Effective mass along ∇x from the ground state's density, in a tetragonal lattice with space group P4₂

In the infinite continuum, H = −∇² + (∇²√ρ)/√ρ has ground state √ρ, where

ρ = 1 + 0.2 C₁ + 0.4 C₂ + 0.25 C₃ + 0.4 C₄
C₁ = cos x + cos y
C₂ = sin 2z
C₃ = cos x cos z − cos y cos z
C₄ = sin x sin y cos z

The coordinates are the phases of the reciprocal basis vectors, in which ∇² = ∂x² + ∂y² + 0.25∂z². For small k along ∇x the lowest band is φ|k|². Bound φ = m/m*, which is also a mean-field condensate's superfluid fraction at this density.

Bounds are rounded outwards (lower ones down, upper ones up). Percentages come from the printed numbers.

For periodic u, the state √ρ exp(iκ(x + u)) has energy κ²J, where J = ⟨ρ|∇(x + u)|²⟩ is a mean over the cell. The best u is exact to order κ², so φ = min J. Subdividing the cell proves 0.1 ≤ ρ ≤ 1.9, so φ ≥ 0.1. By Cauchy–Schwarz, any conserved current also gives a lower bound. A uniform one gives φ ≥ 1/⟨1/ρ⟩ ≥ 0.75, and straight streamlines (Leggett) the mean of each line's harmonic mean, φ ≥ 0.93. At fixed x, ρ averages to 1 + 0.2 cos x, so the best u(x) gives the harmonic mean of that, φ ≤ 0.980.

Any u has a residual r = ∇·ρ∇(x + u), and correcting it would lower J by exactly ⟨r (−∇·ρ∇)⁻¹ r⟩. Replacing ρ there by its extremes puts the minimum between J − R/0.1 and J − R/1.9, where R = ⟨r (−∇²)⁻¹ r⟩. These 40 waves are needed, with −∇²f = tf:

wave | t | mean square
f₁ = sin x | 1 | 1/2
f₂ = sin x cos z | 1.25 | 1/4
f₃ = sin(x + y) cos z | 2.25 | 1/4
f₄ = sin(x − y) cos z | 2.25 | 1/4
f₅ = sin y | 1 | 1/2
f₆ = sin x sin z | 1.25 | 1/4
f₇ = sin y cos z | 1.25 | 1/4
f₈ = sin(x + y) | 2 | 1/2
f₉ = sin x sin 2z | 2 | 1/4
f₁₀ = sin x cos 2z | 2 | 1/4
f₁₁ = sin(x − y) | 2 | 1/2
f₁₂ = sin y cos 2z | 2 | 1/4
f₁₃ = sin(x + y) sin z | 2.25 | 1/4
f₁₄ = sin(x − y) sin z | 2.25 | 1/4
f₁₅ = sin(x + y) cos 2z | 3 | 1/4
f₁₆ = sin(x − y) cos 2z | 3 | 1/4
f₁₇ = sin x sin 3z | 3.25 | 1/4
f₁₈ = sin 2x | 4 | 1/2
f₁₉ = sin 2y | 4 | 1/2
f₂₀ = sin 2x cos z | 4.25 | 1/4
f₂₁ = sin(x + y) sin 3z | 4.25 | 1/4
f₂₂ = sin(x − y) sin 3z | 4.25 | 1/4
f₂₃ = sin(2x + y) | 5 | 1/2
f₂₄ = sin 2x cos 2z | 5 | 1/4
f₂₅ = sin(2x − y) | 5 | 1/2
f₂₆ = sin(x + 2y) | 5 | 1/2
f₂₇ = sin(x − 2y) | 5 | 1/2
f₂₈ = sin 2y cos 2z | 5 | 1/4
f₂₉ = sin(2x + y) cos z | 5.25 | 1/4
f₃₀ = sin(2x − y) cos z | 5.25 | 1/4
f₃₁ = sin(x + 2y) cos z | 5.25 | 1/4
f₃₂ = sin(x − 2y) cos z | 5.25 | 1/4
f₃₃ = sin(2x + y) cos 2z | 6 | 1/4
f₃₄ = sin(2x − y) cos 2z | 6 | 1/4
f₃₅ = sin(x + 2y) cos 2z | 6 | 1/4
f₃₆ = sin(x − 2y) cos 2z | 6 | 1/4
f₃₇ = sin(2x + 2y) | 8 | 1/2
f₃₈ = sin(2x − 2y) | 8 | 1/2
f₃₉ = sin(2x + 2y) cos 2z | 9 | 1/4
f₄₀ = sin(2x − 2y) cos 2z | 9 | 1/4

∇x·∇C₁ = −f₁, ∇x·∇C₂ = 0, ∇x·∇C₃ = −f₂ and ∇x·∇C₄ = 0.5 f₃ − 0.5 f₄. So u = 0 has r = −0.2 f₁ − 0.25 f₂ + 0.2 f₃ − 0.2 f₄ and R = 0.2²×(1/2)/1 + 0.25²×(1/4)/1.25 + 0.2²×(1/4)/2.25 + 0.2²×(1/4)/2.25 ≈ 0.04139, giving 0.586 ≤ φ ≤ 0.979, which gains nothing from below. Next vary u in f₁, f₂, f₃ and f₄.

−∇·(C₁∇f₁) = (1/2) f₈ + (1/2) f₁₁ + f₁₈
−∇·(C₂∇f₁) = f₉
−∇·(C₃∇f₁) = −(1/2) f₃ − (1/2) f₄ + f₂₀
−∇·(C₄∇f₁) = −(1/2) f₂₉ + (1/2) f₃₀
−∇·(C₁∇f₂) = (5/8) f₃ + (5/8) f₄ + (9/8) f₂₀
−∇·(C₂∇f₂) = (3/8) f₆ + (7/8) f₁₇
−∇·(C₃∇f₂) = −(1/4) f₈ − (1/4) f₁₁ − (3/8) f₁₅ − (3/8) f₁₆ + (1/2) f₁₈ + (5/8) f₂₄
−∇·(C₄∇f₂) = (1/8) f₁₂ − (1/4) f₂₃ + (1/4) f₂₅ − (5/16) f₃₃ + (5/16) f₃₄
−∇·(C₁∇f₃) = (5/8) f₂ + (5/8) f₇ + (13/8) f₂₉ + (13/8) f₃₁
−∇·(C₂∇f₃) = (7/8) f₁₃ + (11/8) f₂₁
−∇·(C₃∇f₃) = −(1/4) f₁ + (1/4) f₅ − (3/8) f₁₀ + (3/8) f₁₂ + (3/4) f₂₃ − (3/4) f₂₆ + (7/8) f₃₃ − (7/8) f₃₅
−∇·(C₄∇f₃) = (1/4) f₁₈ + (1/4) f₁₉ + (5/16) f₂₄ + (5/16) f₂₈ − (1/2) f₃₇ − (9/16) f₃₉
−∇·(C₁∇f₄) = (5/8) f₂ − (5/8) f₇ + (13/8) f₃₀ + (13/8) f₃₂
−∇·(C₂∇f₄) = (7/8) f₁₄ + (11/8) f₂₂
−∇·(C₃∇f₄) = −(1/4) f₁ − (1/4) f₅ − (3/8) f₁₀ − (3/8) f₁₂ + (3/4) f₂₅ − (3/4) f₂₇ + (7/8) f₃₄ − (7/8) f₃₆
−∇·(C₄∇f₄) = −(1/4) f₁₈ + (1/4) f₁₉ − (5/16) f₂₄ + (5/16) f₂₈ + (1/2) f₃₈ + (9/16) f₄₀

With coefficients c₁, c₂, c₃ and c₄, J = 1 + 0.2 c₁ + 0.125 c₂ − 0.1 c₃ + 0.1 c₄ + 0.5 c₁² − 0.0625 c₁c₃ − 0.0625 c₁c₄ + 0.3125 c₂² + 0.0625 c₂c₃ + 0.0625 c₂c₄ + 0.5625 c₃² + 0.5625 c₄². Near its minimum, u = −0.2 f₁ − 0.2 f₂ + 0.09 f₃ − 0.09 f₄ has J ≈ 0.9586 and
r = −0.0025 f₃ + 0.0025 f₄ − 0.01125 f₅ + 0.03 f₆ − 0.0225 f₇ + 0.0075 f₈ + 0.08 f₉ + 0.0075 f₁₁ − 0.006875 f₁₂ − 0.0315 f₁₃ + 0.0315 f₁₄ − 0.01875 f₁₅ − 0.01875 f₁₆ + 0.07 f₁₇ + 0.047 f₁₈ + 0.095 f₂₀ − 0.0495 f₂₁ + 0.0495 f₂₂ − 0.036875 f₂₃ + 0.00875 f₂₄ + 0.036875 f₂₅ + 0.016875 f₂₆ − 0.016875 f₂₇ − 0.06925 f₂₉ + 0.06925 f₃₀ − 0.02925 f₃₁ + 0.02925 f₃₂ − 0.0446875 f₃₃ + 0.0446875 f₃₄ + 0.0196875 f₃₅ − 0.0196875 f₃₆ + 0.018 f₃₇ + 0.018 f₃₈ + 0.02025 f₃₉ + 0.02025 f₄₀.
Then R ≈ 0.004064 (its largest parts being 20% from f₉, 13% from f₂₀ and 9.3% from f₁₇), so 0.917 ≤ φ ≤ 0.957. The best u has the symmetry of ∇x·∇ρ, and all such waves up to a cutoff give:

symmetrized waves in u | J ≤ | φ ≥ | φ ≤ | width/(1 − φ) | time
16 with t ≤ 2.25 | 0.958 | 0.927 | 0.956 | 62% | 1 ms
46 with t ≤ 5 | 0.955 | 0.942 | 0.955 | 28% | 5 ms
110 with t ≤ 9 | 0.9534 | 0.9508 | 0.9533 | 5.3% | 12 ms
246 with t ≤ 15.25 | 0.95301 | 0.95255 | 0.95299 | 0.94% | 21 ms
370 with t ≤ 20 | 0.95297 | 0.95273 | 0.95296 | 0.49% | 9 ms

So 1.04936 ≤ m*/m ≤ 1.04962. The table's percentages take 1 − φ as 0.04704. Second order in ρ − 1 gives 1 − 0.04139, which is provably too high, by about 12% of 1 − φ. Along ∇z, φ lies in [0.9006, 0.9008], so that direction is heavier.

Changing the modulation gives:

ρ | second order | certified φ
1 + 0.1 C₁ + 0.2 C₂ + 0.125 C₃ + 0.2 C₄ | 0.9897 | [0.9893, 0.9894]
1 + 0.4 C₂ + 0.25 C₃ + 0.4 C₄ | 0.9786 | [0.9761, 0.9762]
1 + 0.2 C₁ + 0.25 C₃ + 0.4 C₄ | 0.9586 | [0.9561, 0.9562]
1 + 0.2 C₁ + 0.4 C₂ + 0.4 C₄ | 0.9711 | [0.9681, 0.9682]
1 + 0.2 C₁ + 0.4 C₂ + 0.25 C₃ | 0.9675 | [0.9641, 0.9642]